The one-dimensional soft-Coulomb model of H₄

Four electrons on a continuous line repel by w(r) = 1/√(r² + 0.25), in atomic units. Fixed nuclei of charges 1, 1, 1 and 1 at x = −4, 0, 2 and 4 attract each with v(x) = −1/√((x + 4)² + 0.25) − 1/√(x² + 0.25) − 1/√((x − 2)² + 0.25) − 1/√((x − 4)² + 0.25). E is the lowest singlet, and E′ the lowest triplet. Nuclear repulsion is not included.

Bounds, including those on v, orbital energies and Onsager's cost, are rounded outwards (lower ones down, upper ones up). Gaps and the percentage recovered come from the printed numbers.

Cutting the line at ±11 with Neumann conditions can only lower E, and v ≥ −0.411 outside. With one, two, three or four electrons out there, their repulsion dropped and the rest bounded as below, the energy is at least −5.695 − 0.411 = −6.106, −4.337 − 2 × 0.411 = −5.159, −2.527 − 3 × 0.411 = −3.760 or −4 × 0.411 = −1.644. So a lower bound for |x| < 11 holds on the whole line, up to −6.106.

At the nuclei, v(−4) = −2 − 1/√16.25 − 1/√36.25 − 1/√64.25 = −2.539, v(0) = −1/√16.25 − 2 − 1/√4.25 − 1/√16.25 = −2.981, v(2) = −1/√36.25 − 1/√4.25 − 2 − 1/√4.25 = −3.136 and v(4) = −1/√64.25 − 1/√16.25 − 1/√4.25 − 2 = −2.858. Inside the cuts, orbitals 1 to 5 have energies of at least −2.527, −2.156, −1.787, −1.722, −1.117. Dropping w gives E ≥ −2 × 2.527 − 2 × 2.156 = −9.366.

Onsager: w is positive definite, so the four electrons with countercharges 0.7, 0.8, 0.8 and 0.7 at −4, 0, 2 and 4 have energy ≥ 0, self-terms included. In place of their repulsion, v becomes −0.3/√((x + 4)² + 0.25) − 0.2/√(x² + 0.25) − 0.2/√((x − 2)² + 0.25) − 0.3/√((x − 4)² + 0.25), at a cost of ½(4 + 0.7² + 0.8² + 0.8² + 0.7²)w(0) + 1.2w(2) + 1.12w(4) + 0.56w(6) + 0.49w(8) ≤ 7.275. The new levels inside the cuts give E ≥ −2 × 0.543 − 2 × 0.409 − 7.275 = −9.179, recovering 7% of w's effect (about 2.80).

A preliminary trial state gives E ≤ −6.55. Bazley's inequality w ≥ P[P(w + c)⁻¹P]⁻¹P − c holds for any projection P and shift c > 0. If P keeps the orbital products with energy under the cutoff −6.55 + 6c, all others stay at or above −6.55, and a finite matrix gives the bound. Projected singly, the pairs in the orbitals (1,1,2,2), even or odd under exchange, would trade means for harmonic means:
pair | number | ⟨w⟩ | 1/⟨1/(w + 0.1)⟩ − 0.1
(1,1) even | 1 | 0.972 | 0.723
(1,2) odd | 3 | 0.710 − 0.254 ≈ 0.456 | 0.392
(1,2) even | 1 | 0.710 + 0.254 ≈ 0.964 | 0.729
(2,2) even | 1 | 0.774 | 0.468
First order is about −9.366 + 0.972 + 3 × 0.456 + 0.964 + 0.774 ≈ −5.288. The cutoff −5.95 keeps 237 singlets and gives −6.597. The best trial state's main configurations in the first eight orbitals have these uncertified weights.
orbitals | energy | in that matrix's lowest state | in the best trial state
(1,1,2,4) | −2 × 2.527 − 2.156 − 1.722 = −8.932 | 0.5613 | 0.5402
(1,1,2,3) | −2 × 2.527 − 2.156 − 1.787 = −8.997 | 0.1547 | 0.1490
(1,2,3,4) | −2.527 − 2.156 − 1.787 − 1.722 = −8.192 | 0.0682 | 0.0719
(1,2,3,3) | −2.527 − 2.156 − 2 × 1.787 = −8.257 | 0.0488 | 0.0530
(1,2,4,4) | −2.527 − 2.156 − 2 × 1.722 = −8.127 | 0.0375 | 0.0407
(2,3,3,4) | −2.156 − 2 × 1.787 − 1.722 = −7.452 | 0.0145 | 0.0187
(1,1,4,5) | −2 × 2.527 − 1.722 − 1.117 = −7.893 | 0.0163 | 0.0183
all others | – | 0.0987 | 0.1082

Rayleigh–Ritz with walls at ±11 gives upper bounds, and gaps are relative to w's effect, 2.80.
c | cutoff | Neumann states | lower | upper | gap | time
0.1 | −5.95 | 237 | −6.597 | −6.562 | 1.3% | 90 ms
0.3 | −4.75 | 731 | −6.584 | −6.569 | 0.54% | 0.32 s
So −6.584 ≤ E ≤ −6.569. The trial state has ⟨Σw⟩ ≈ 2.10 and largest natural occupations 1.814, 1.125, 0.873, 0.175, with 1.00, 1.01, 0.97 and 1.02 electrons nearest to x = −4, 0, 2 and 4.

The same method encloses the other state.
state | bound without w (inside the cuts) | main orbitals and weight | lower | upper | minus E
lowest triplet | −8.997 | (1,1,2,4), 53% | −6.582 | −6.567 | [−0.013, 0.017]

Moving the four nuclei gives:
spacings | nuclear repulsion | that plus E | E′ − E (≥ 0 by Lieb–Mattis)
3, 1, 1 | 3.0498 | [−4.964, −4.923] | [0, 0.072]
3.5, 1.5, 1.5 | 2.2290 | [−4.940, −4.913] | [0, 0.038]
4, 2, 2 | 2w(2) + 2w(4) + w(6) + w(8) = 1.7571 | [−4.827, −4.811] | [0, 0.017]
4.5, 2.5, 2.5 | 1.4519 | [−4.7499, −4.7402] | [0, 0.0104]
5.5, 3.5, 3.5 | 1.0801 | [−4.7042, −4.7026] | [0, 0.0019]